Order of two Bloch levels at Γ in a body-centred orthorhombic lattice with space group Immm

A particle in the infinite continuum has H = −∇² + V, with

V = 0.6 C₁ − 0.6 C₂ − 0.4 C₃
C₁ = cos x cos y
C₂ = cos y cos z
C₃ = cos x cos z

The coordinates are the phases bᵢ·r of the conventional cell's reciprocal basis, so ∇² = ∂x² + 0.75∂y² + 1.25∂z², with energies in units of ħ²b₁²/2m. Reciprocal vectors G = (h, j, l) have integer entries with h + j + l even, and |G|² = h² + 0.75j² + 1.25l².

At Bloch vector k = (0, 0, 0), sector A is even under (x, y, z) → (−x, y, z) and (−x, y, −z), and odd under (x, −y, z). Sector B is even under (x, y, −z) and (−x, −y, z), and odd under (−x, y, z). Bound their lowest levels, E_A and E_B, and Δ = E_B − E_A.

Bounds are rounded outwards (lower ones down, upper ones up). Percentages and bounds on Δ come from the printed numbers.

Term by term V ≥ −(0.6×1 + 0.6×1 + 0.4×1) = −1.6, and subdividing the cell proves V ≥ v = −0.801.

Sector A has symmetrized waves of kinetic energy 1.75, 2, 3, …, of which eight are needed.

function | kinetic energy t | mean square
f₁ = cos x sin y | 1.75 | 1/4
f₂ = sin y cos z | 2 | 1/4
f₃ = sin 2y | 3 | 1/2
f₄ = cos x sin 2y cos z | 5.25 | 1/8
f₅ = cos 2x sin y cos z | 6 | 1/8
f₆ = cos x sin y cos 2z | 6.75 | 1/8
f₇ = cos 2x sin 2y | 7 | 1/4
f₈ = sin 2y cos 2z | 8 | 1/4

C₁f₁ = (1/4) f₃ + (1/4) f₇
C₂f₁ = (1/2) f₄
C₃f₁ = (1/2) f₂ + (1/2) f₅
Vf₁ = −0.2 f₂ + 0.15 f₃ − 0.3 f₄ − 0.2 f₅ + 0.15 f₇
C₁f₂ = (1/2) f₄
C₂f₂ = (1/4) f₃ + (1/4) f₈
C₃f₂ = (1/2) f₁ + (1/2) f₆
Vf₂ = −0.2 f₁ − 0.15 f₃ + 0.3 f₄ − 0.2 f₆ − 0.15 f₈

So f₁ has energy θ = 1.75, and squared couplings (after normalization) w₂ = 0.2² = 0.04, w₃ = 0.15²×2 = 0.045, w₄ = 0.3²/2 = 0.045, w₅ = 0.2²/2 = 0.02 and w₇ = 0.15² = 0.0225. Orthogonal to f₁ and f₂, H ≥ t + v ≥ 3 − 0.801 = 2.199. So E = 1.607 is a lower bound if the Schur complement of H − E on f₁ and f₂ is nonnegative. Each other function lowers that by at most the product of its couplings over t + v − E, which leaves 1/4 × [[a, b], [b, c]], with
a = 0.143 − 0.045/0.592 − 0.045/2.842 − 0.02/3.592 − 0.0225/4.592 ≥ 0.0406
c = 0.393 − 0.045/0.592 − 0.045/2.842 − 0.02/4.342 − 0.0225/5.592 ≥ 0.2925
|b| = |−0.2 + 0.045/0.592 + 0.045/2.842| ≤ 0.1082
As a > 0 and ac ≥ b², E_A ≥ 1.607. From above, f₁ + u f₂ has energy (1.75 − 0.4 u + 2 u²)/(1 + u²), and u = 0.55 gives E_A ≤ 1.640.

Sector B starts at t = 1.75, 5.25, 6, …, of which nine are needed.

function | t | mean square
g₁ = sin x sin y | 1.75 | 1/4
g₂ = sin x sin 2y cos z | 5.25 | 1/8
g₃ = sin 2x sin y cos z | 6 | 1/8
g₄ = sin x sin y cos 2z | 6.75 | 1/8
g₅ = sin 2x sin 2y | 7 | 1/4
g₆ = sin x sin 3y | 7.75 | 1/4
g₇ = sin 2x sin 3y cos z | 12 | 1/8
g₈ = sin 2x sin 2y cos 2z | 12 | 1/8
g₉ = sin x sin 3y cos 2z | 12.75 | 1/8

C₁g₁ = (1/4) g₅
C₂g₁ = (1/2) g₂
C₃g₁ = (1/2) g₃
Vg₁ = −0.3 g₂ − 0.2 g₃ + 0.15 g₅
C₁g₂ = (1/4) g₃ + (1/4) g₇
C₂g₂ = (1/4) g₁ + (1/4) g₄ + (1/4) g₆ + (1/4) g₉
C₃g₂ = (1/4) g₅ + (1/4) g₈
Vg₂ = −0.15 g₁ + 0.15 g₃ − 0.15 g₄ − 0.1 g₅ − 0.15 g₆ + 0.15 g₇ − 0.1 g₈ − 0.15 g₉

Here θ = 1.75, and w₂ = 0.3²/2 = 0.045, w₃ = 0.2²/2 = 0.02 and w₅ = 0.15² = 0.0225. Keeping g₁ and g₂, with E = 1.7275 below 6 − 0.801:
a = 0.0225 − 0.02/3.4715 − 0.0225/4.4715 ≥ 0.0117
c = 1.76125 − 0.01125/3.4715 − 0.01125/4.2215 − 0.01/4.4715 − 0.0225/5.2215 − 0.01625/9.4715 − 0.01125/10.2215 ≥ 1.74598
|b| = |−0.15 + 0.015/3.4715 + 0.015/4.4715| ≤ 0.14233
As a > 0 and ac ≥ b², E_B ≥ 1.7275. From above, g₁ + u g₂ has energy (1.75 − 0.3 u + 2.625 u²)/(1 + 0.5 u²), and u = 0.085 gives E_B ≤ 1.7372.

So far 0.0875 ≤ Δ ≤ 0.1302, which already puts A lower. Now let P project on a sector's n functions of least kinetic energy, listed above or not. Ritz's upper bound ignores the rest. Schur's lower bound keeps the couplings to them, but lowers V to −0.801 among them. Aronszajn's lowers W = V + 0.801 ≥ 0 to WP(PWP)⁻¹PW, and also bounds the second level, which Temple's inequality needs.

sector | n | Ritz (upper) | Schur | Aronszajn | Temple | (upper − best lower)/splitting | time
A | 1 | 1.75 | 1.12 | 1.17 | no bound | 547% | 4 ms
A | 3 | 1.634 | 1.620 | 1.621 | 1.498 | 12% | 4 ms
A | 7 | 1.62421 | 1.62325 | 1.62327 | 1.61009 | 0.89% | 5 ms
A | 16 | 1.6233938 | 1.6233862 | 1.6233863 | 1.6231647 | 0.0071% | 6 ms
A | 36 | 1.62338688 | 1.62338687 | 1.62338687 | 1.62338680 | 9.4×10⁻⁶% | 7 ms
B | 1 | 1.750 | 1.722 | 1.723 | 1.718 | 25% | 4 ms
B | 3 | 1.7331 | 1.7289 | 1.7289 | 1.7276 | 4.0% | 3 ms
B | 7 | 1.729557 | 1.729510 | 1.729511 | 1.729425 | 0.043% | 3 ms
B | 17 | 1.72951539 | 1.72951535 | 1.72951535 | 1.72951523 | 3.8×10⁻⁵% | 5 ms

Hence 0.10612847 ≤ Δ ≤ 0.10612852, and A is lower. Among all the levels at this k (uncertified), E_A is band 4 and E_B is band 5.

First-order perturbation theory gives Δ = 0, missing the splitting. Second order gives 1.75 − 0.04/0.25 − 0.045/1.25 − 0.045/3.5 − 0.02/4.25 − 0.0225/5.25 ≈ 1.53215 for A, which is provably too low, by about 86% of |Δ|. For B it gives 1.75 − 0.045/3.5 − 0.02/4.25 − 0.0225/5.25 ≈ 1.72815, which is provably too low, by about 1.3% of |Δ|.

Against E_B ≈ 1.72951536 (from a more precise calculation), at n = 7 the Ritz value, 1.72955629, is 0.00004093 too high and the Schur bound, 1.72951052, is 0.00000484 too low. The omitted part of the state has mean kinetic energy 12.4 and mean potential 0.34 (uncertified), where the bound assumes −0.801. Giving every omitted function the least of their kinetic energies, 12, makes the Schur bound 1.72950848, which multiplies its error by 1.4. Using the floor −1.6 instead makes the Schur bound 1.72950647, which multiplies its error by 1.8.